Moment bounds for a tetrahedron of two-orbital ions with eight electrons

The cluster has eight orbitals and eight electrons, with model parameters in eV:
- ions A, B, C and D: orbitals a and b at ε = 0; U = 1.5, J = 0.3
Each atom has Σ εᵢnᵢ + U Σ nᵢ↑nᵢ↓, plus Kanamori's (U − 5J/2)nᵢnⱼ − 2J Sᵢ·Sⱼ + J(c†ᵢ↑c†ᵢ↓cⱼ↓cⱼ↑ + h.c.) for each pair of its orbitals. The hopping −t Σσ (c†ᵢσ cⱼσ + h.c.) has t = 0.6 for A(a)–B(a), B(a)–C(a), C(a)–D(a), A(a)–D(a), A(a)–C(a) and B(a)–D(a); t = 0.3 for A(b)–B(b), B(b)–C(b), C(b)–D(b), A(b)–D(b), A(b)–C(b) and B(b)–D(b).

E(S) is this finite model's lowest energy with total spin S, measured from 2.4 eV, the rounded minimum without hopping. Do high-degree operators on single atoms or bilinears between atoms give the better lower bound?

Bounds are rounded outwards (lower ones down, upper ones up, after a tiny safety margin that can shift even round values). Gaps and percentages come from the printed numbers.

Writing n(s) for n electrons with spin s, the interacting atoms have these lowest energies at and near their fillings:
- A, B, C and D: 1(1/2) at 0; 2(0) at 1.2; 2(1) at 0.6; 3(1/2) at 3

Without hopping, a lowest state has 2(1) on A, 2(1) on B, 2(1) on C and 2(1) on D, at 0.6 + 0.6 + 0.6 + 0.6. With it, numerical eigenvectors give E(0) ≤ −1.8693, E(1) ≤ −1.7866, E(2) ≤ −1.6559, E(3) ≤ −1.1921 and E(4) ≤ 0.0001. For certified lower bounds we minimize ⟨H⟩ over symmetric moments that make ⟨X†Y⟩ positive semidefinite for X and Y in one list for the whole cluster, in a state annihilated by Σnᵢ − 8 and by the total Sᶻ − S and S⁺. The list always has 1, c, c† and the bilinears within each atom.

One route adds the bilinears between atoms, which gives the D, Q and G conditions. The other makes each interacting atom's density matrix positive, and adds the spin-½ parts of its cubic operators c†cc and quintic ones c†c†ccc, with adjoints, in which just one orbital, a hopping one, appears an odd number of times. For example, with A's orbitals numbered in order, the commutator of c₁↑ with that atom's energy is 1.5n₁↓c₁↑ + 0.6n₂↑c₁↑ + 0.9n₂↓c₁↑ − 0.3S⁻₂c₁↓ + 0.3c†₁↓c₂↓c₂↑. Spin dressing adds Sᶻc↑ + S⁻c↓, with an ion's spin and another atom's hopping electron.

constraints | moments for each S | seconds | E(0) ≥ | E(1) ≥ | E(2) ≥ | gap/|E(0)|
atomic density matrices | 27, 51, 51 | 0.2 | −3.601 | −3.601 | −3.601 | 93%
those + cubic | 55, 107, 107 | 0.3 | −2.627 | −2.445 | −1.978 | 41%
those + cubic + quintic | 115, 227, 227 | 0.4 | −2.547 | −2.402 | −1.945 | 36%
DQG | 55, 116, 116 | 0.4 | −2.098 | −2.021 | −1.804 | 12%
DQG + atomic density matrices | 58, 121, 121 | 0.5 | −2.098 | −2.021 | −1.804 | 12%
both routes | 138, 281, 281 | 1.1 | −2.037 | −1.971 | −1.765 | 9.0%
both + spin dressing | 172, 355, 355 | 1.1 | −1.9665 | −1.931 | −1.7531 | 5.2%

For the singlet, which hopping takes down to −1.87 eV, the atomic route leaves 3.0 times the gap that DQG does. The trial states put the triplet 82.7 meV above the singlet, but the best bracket on E(1) is 144.4 meV wide, so the table doesn't prove that order. These are some uncertified optimal moments for S = 0, each rounded on its own, where a hop is Σσ (c†c + h.c.).

mean of | first row | with cubic | DQG | last row | trial state, symmetrized
electrons in A(a) | 1.000 | 0.963 | 0.905 | 0.931 | 1.000
electrons in A(b) | 1.000 | 1.037 | 1.095 | 1.069 | 1.000
spin squared on A | 2.000 | 1.620 | 1.530 | 1.477 | 1.605
hop A(a)–B(a) | 0.667 | 0.677 | 0.653 | 0.648 | 0.581
hop A(b)–B(b) | 0.667 | 0.596 | 0.465 | 0.479 | 0.464
spin product of A and B | −0.667 | −0.540 | −0.510 | −0.492 | −0.535

Scaling every hopping changes the comparison as follows.

S | factor | E(S) ≤ | with cubic | gap | DQG | gap
0 | 0.25 | −0.1531 | −0.291 | 90% | −0.1916 | 25%
0 | 0.5 | −0.5738 | −0.959 | 67% | −0.680 | 19%
0 | 2 | −5.3267 | −6.277 | 18% | −5.646 | 6.0%
0 | 4 | −13.6507 | −14.019 | 2.7% | −13.7496 | 0.72%
1 | 0.25 | −0.1388 | −0.261 | 88% | −0.1725 | 24%
1 | 0.5 | −0.5293 | −0.874 | 65% | −0.631 | 19%
1 | 2 | −5.3235 | −6.085 | 14% | −5.581 | 4.8%
1 | 4 | −13.6490 | −13.970 | 2.4% | −13.7100 | 0.45%
2 | 0.25 | −0.1116 | −0.1913 | 71% | −0.1277 | 14%
2 | 0.5 | −0.4555 | −0.675 | 48% | −0.5045 | 11%
2 | 2 | −5.4086 | −5.541 | 2.4% | −5.4412 | 0.60%
2 | 4 | −13.1315 | −13.1941 | 0.48% | −13.1413 | 0.075%